Handy–Bessis bounds for the potential 2r⁶ (five dimensions, ℓ = 1)

A particle in five dimensions has H = ½p² + V(r), with V = 2r⁶ and ħ = m = 1. Its angular momentum is ℓ = 1. Bound the lowest level of this sector, E₀.

Bounds, including derived ones, are rounded outwards (lower ones down, upper ones up). Widths and widening factors come from the printed numbers.

The reduced radial function u obeys −0.5u″ + Uu = Eu, with U = 3r⁻² + 2r⁶, and vanishes at the origin like r³. The lowest state has no node, so μₜ = ∫rᵗ Gu dr, with G = r³, are the moments of a positive measure. For a test function Gh, (H − E)Gh = GR with
  R = −0.5h″ − 3r⁻¹h′ + (2r⁶ − E)h.
At E = E₀, ∫GRu dr = 0. Taking h = rᵗ gives
  2μₜ₊₆ − Eμₜ − 0.5t(t + 5)μₜ₋₂ = 0
With μ₀ = 1, in terms of E, μ₁, μ₋₁, μ₂ and μ₃,
  μ₆ = 0.5E
  μ₇ = 0.5Eμ₁ + 1.5μ₋₁
  μ₈ = 3.5 + 0.5Eμ₂
  μ₉ = 6μ₁ + 0.5Eμ₃

Their Hankel matrix must be positive, also when weighted by r⁻¹. For instance,
  μ₄μ₆ − μ₅² = 0.5Eμ₄ − μ₅² ≥ 0
  μ₅μ₇ − μ₆² = −0.25E² + 0.5Eμ₁μ₅ + 1.5μ₅μ₋₁ ≥ 0
Where that fails, some h has R > 0, which the integral above forbids at E₀. At E = 7.4,
  h = r² − 3r + 2.34
  h′ = 2r − 3
  h″ = 2
  R = 2r⁸ − 6r⁷ + 4.68r⁶ − 7.4r² + 22.2r − 24.316 + 9r⁻¹
R is positive for r > 0, with minimum 0.14 at r ≈ 0.928. As h > 0 too, the local energy E + R/h exceeds E, and E₀ > 7.4 (Barta).
At E = 10.6,
  h = r⁴ − 4.4r³ + 6r² − 1.67r − 1.196
  h′ = 4r³ − 13.2r² + 12r − 1.67
  h″ = 12r² − 26.4r + 12
  R = 2r¹⁰ − 8.8r⁹ + 12r⁸ − 3.34r⁷ − 2.392r⁶ − 10.6r⁴ + 46.64r³ − 81.6r² + 70.502r − 29.3224 + 5.01r⁻¹
R is positive for r > 0, with minimum 0.014 at r ≈ 1.14. Here h changes sign at r ≈ 1.43. Kept only where h < 0, so that hR < 0, the test function is a trial state of energy below E, so E₀ < 10.6.
The table has the best bounds found as more moments are used, each with an exactly checked h. Diagonalization guides the search for E. The interval's width is relative to the first excitation energy in this sector, E₁ − E₀ ≈ 10.4.

moments up to | matrix size | E₀ | width | seconds
r⁶ | 4 | ≥ −0.1 | — | 0.04
r⁸ | 5 | ≥ 8.0 | — | 0.06
r¹⁰ | 6 | [8.3, 10.3] | 0.19 | 0.08
r¹² | 7 | [9.34, 9.78] | 0.042 | 0.08
r¹⁴ | 8 | [9.37, 9.461] | 0.0088 | 0.1
r¹⁶ | 9 | [9.4393, 9.459] | 0.0019 | 0.1
r²⁰ | 11 | [9.44263, 9.4436] | 9.3×10⁻⁵ | 0.2
r²⁴ | 13 | [9.442807, 9.442844] | 3.6×10⁻⁶ | 0.3
r²⁸ | 15 | [9.4428195, 9.4428214] | 1.8×10⁻⁷ | 0.4

With moments up to r¹²: leaving out the matrix weighted by r⁻¹ widens the interval to [5.8, 12.3], by a factor of 15. Any positive factor may multiply both the measure and the test function, which changes the recursion. With moments up to r¹², and factors scaled to the diagonalized state's size:

factor | E₀ | width
exp(−1.6r) | [9.21, 9.69] | 0.046
exp(−4r) | [9.18, 9.80] | 0.060
exp(−10r) | [8.8, 11.3] | 0.24
exp(−0.8r²) | [9.31, 9.51] | 0.019
exp(−2r²) | [9.424, 9.55] | 0.012
exp(−5r²) | [7.4, 10.9] | 0.34

With the factor exp(−2r²),
  R = −0.5h″ + (4r − 3r⁻¹)h′ + (2r⁶ − 8r² + 14 − E)h
  2μₜ₊₆ − 8μₜ₊₂ + [2(2t + 7) − E]μₜ − 0.5t(t + 5)μₜ₋₂ = 0
At E = 9.42,
  h = r⁶ − 4.6r⁵ + 8r⁴ − 7.34r³ + 4.095r² − 1.03r + 0.6226
  h′ = 6r⁵ − 23r⁴ + 32r³ − 22.02r² + 8.19r − 1.03
  h″ = 30r⁴ − 92r³ + 96r² − 44.04r + 8.19
  R = 2r¹² − 9.2r¹¹ + 16r¹⁰ − 14.68r⁹ + 0.19r⁸ + 34.74r⁷ − 34.1748r⁶ − 54.348r⁵ + 98.88r⁴ + 1.5428r³ − 97.4657r² + 79.2426r − 25.813492 + 3.09r⁻¹
R is positive for r > 0, with minimum 7.1×10⁻⁴ at r ≈ 1.08. Also h > 0, so E₀ > 9.42.
At E = 9.7,
  h = r⁴ − r³ − 0.5r² − 0.2r − 1.04
  h′ = 4r³ − 3r² − r − 0.2
  h″ = 12r² − 6r − 1
  R = 2r¹⁰ − 2r⁹ − r⁸ − 0.4r⁷ − 10.08r⁶ + 8r⁵ + 24.3r⁴ − 14.7r³ − 15.83r² + 10.34r − 0.972 + 0.6r⁻¹
R is positive for r > 0, with minimum 0.013 at r ≈ 0.824. Here h changes sign at r ≈ 1.63, so E₀ < 9.7.

moments up to | E₀ with this factor | width | seconds
r⁶ | ≥ 7.8 | — | 0.05
r⁸ | [8.3, 10.8] | 0.24 | 0.08
r¹⁰ | [9.04, 9.63] | 0.057 | 0.08
r¹² | [9.424, 9.55] | 0.012 | 0.09
r¹⁴ | [9.424, 9.450] | 0.0025 | 0.1
r¹⁶ | [9.4401, 9.4450] | 4.7×10⁻⁴ | 0.1
r²⁰ | [9.44266, 9.442849] | 1.8×10⁻⁵ | 0.2
r²⁴ | [9.4428176, 9.4428242] | 6.3×10⁻⁷ | 0.3
r²⁸ | [9.4428205, 9.4428208] | 2.9×10⁻⁸ | 0.4

Perturbation theory about the oscillator 8r², whose lowest state is r³ exp(−2r²), multiplies that state by 1 + h₁ + h₂ + …, with
  h₁ = (471r² − 132r⁴ − 64r⁶)/768
  h₂ = (993375r² + 2166930r⁴ − 966960r⁶ − 215520r⁸ + 205824r¹⁰ + 40960r¹²)/11796480
Its partial sums, of the terms as rounded, compare with the best bounds on E₀ as follows.

order | energy term | sum | (sum − nearer bound)/(E₁ − E₀)
0 and 1 | 2485/256 ≈ 9.707 | 9.707 | 0.025
2 | ≈ −0.589 | 9.118 | −0.031
3 | ≈ 1.311 | 10.429 | 0.095
4 | ≈ −5.138 | 5.291 | −0.40
5 | ≈ 26.797 | 32.088 | 2.2
6 | ≈ −177.525 | −145.437 | −15

Let E* be the lowest level for ℓ = 2. With test functions r⁴ exp(−2r²) h,
  R = −0.5h″ + (4r − 4r⁻¹)h′ + (2r⁶ − 8r² + 18 − E)h
  2μₜ₊₆ − 8μₜ₊₂ + [2(2t + 9) − E]μₜ − 0.5t(t + 7)μₜ₋₂ = 0
  μ₆ = −9 + 0.5E + 4μ₂
  μ₇ = −11μ₁ + 0.5Eμ₁ + 2μ₋₁ + 4μ₃
  μ₈ = 4.5 − 13μ₂ + 0.5Eμ₂ + 4μ₄
At E = 13,
  h = r⁴ − 4.7r³ + 7.3r² − 4.54r + 1.6
  h′ = 4r³ − 14.1r² + 14.6r − 4.54
  h″ = 12r² − 28.2r + 14.6
  R = 2r¹⁰ − 9.4r⁹ + 14.6r⁸ − 9.08r⁷ − 4.8r⁶ + 37.6r⁵ − 37.4r⁴ − 43.58r³ + 60.1r² + 29.64r − 57.7 + 18.16r⁻¹
R is positive for r > 0, with minimum 0.022 at r ≈ 1.16. Also h > 0, so E* > 13.
At E = 13.9,
  h = r⁴ + 20r³ − 20r² − 20r − 10
  h′ = 4r³ + 60r² − 40r − 20
  h″ = 12r² + 120r − 40
  R = 2r¹⁰ + 40r⁹ − 40r⁸ − 40r⁷ − 28r⁶ − 160r⁵ + 180.1r⁴ + 482r³ − 184r² − 462r + 139 + 80r⁻¹
R is positive for r > 0, with minimum 1.9 at r ≈ 0.846. Here h changes sign at r ≈ 1.65, so E* < 13.9.
Moments up to r²⁸ put E* in [13.3662458, 13.3662461], and E* − E₀ in [3.9234250, 3.9234256].